Sharing out the kinetic energy in He₂H⁴⁺ as a bent triatomic

Nuclei 1–3, of charges 2, 2, 1, are fixed in the xy plane with R₁₂ = 1, R₂₃ = 1.5 and an angle of 150° at 2, which the x axis bisects. An electron in ℝ³, at distances r₁, r₂, r₃ from them, has H = −½Δ − 2/r₁ − 2/r₂ − 1/r₃ in atomic units. How well do fragments of fewer than 3 nuclei bound its ground energy E from below?

Bounds are rounded outwards (lower ones down, upper ones up). Gaps, and the percentages of them closed, come from the printed bounds.

The point group is Cs, and no two sites are equivalent. The distances are
site | to 1 | to 2 | to 3
1 | 0 | 1 | 2.42
2 | 1 | 0 | 1.5
3 | 2.42 | 1.5 | 0

If H is an average of Hamiltonians with charges on fewer sites, E is at least the average of their ground energies, since H's ground state is a trial state for each of these fragments. Single atoms do best with charge 5 each and the weights 2/5, 2/5 and 1/5, which gives E ≥ −12.5. For more sites, a search with linear programs picks weights, and charges in steps of 0.5. Pairs are certified in spheroidal coordinates.

With nearest-neighbour pairs:
−½Δ − 3/r₁ − 1.5/r₂ (sites 1 apart) ≥ −6.065, weight 2/3
−½Δ − 3/r₂ − 3/r₃ (sites 1.5 apart) ≥ −6.806, weight 1/3
The charges add up: (2/3)(3) = 2 on {1}; (2/3)(1.5) + (1/3)(3) = 2 on {2}; (1/3)(3) = 1 on {3}. So E ≥ −(2/3)(6.065) − (1/3)(6.806) ≥ −6.312.

With all pairs:
−½Δ − 2.5/r₁ − 2.5/r₂ (sites 1 apart) ≥ −6.212, weight 3/5
−½Δ − 2.5/r₁ − 2.5/r₃ (sites 2.42 apart) ≥ −4.232, weight 1/5
−½Δ − 2.5/r₂ − 2.5/r₃ (sites 1.5 apart) ≥ −5.124, weight 1/5
The charges add up: (3/5)(2.5) + (1/5)(2.5) = 2 on {1}; (3/5)(2.5) + (1/5)(2.5) = 2 on {2}; (1/5)(2.5) + (1/5)(2.5) = 1 on {3}. So E ≥ −(3/5)(6.212) − (1/5)(4.232) − (1/5)(5.124) ≥ −5.599.

All 3 nuclei together, with 12 Sturmian shells each, give −4.955 ≤ E ≤ −4.940 in 1.4 s. Gaps are measured from −4.940.
fragments | site sets tried | lower | gap/(−E) | previous gap closed | added time
atoms | 3 | −12.5 | 153% | – | –
nearest-neighbour pairs | 2 | −6.312 | 28% | 82% | 0.4 s
all pairs | 3 | −5.599 | 13% | 52% | 0.1 s

By weight, the chosen pairs are 1.38 apart, against 1.64 over all 3 pairs. Searching again without one pair takes −5.599 to −8.415 for {1,2}, −6.312 for {1,3} and −5.971 for {2,3}. The pair bound lets each fragment choose its own state, with these uncertified moments:
state | ⟨−½Δ⟩ | ⟨1/r⟩ at 1 | ⟨1/r⟩ at 2 | ⟨1/r⟩ at 3
{1,2}, charges 2.5, 2.5 | 3.26 | 1.89 | 1.89 | –
{1,3}, charges 2.5, 2.5 | 2.87 | 1.42 | – | 1.42
{2,3}, charges 2.5, 2.5 | 2.76 | – | 1.58 | 1.58
all 3 | 2.4 | 1.59 | 1.81 | 0.554
On average they pay 3.08 of kinetic energy for 8.68 of attraction, where the real state pays 2.4 for 7.3.

The nuclei repel by at least 6.160, so the −6.312 from nearest-neighbour pairs, unlike the atoms' bound, puts this geometry above −2, the energy of He⁺ and 2 distant bare nuclei.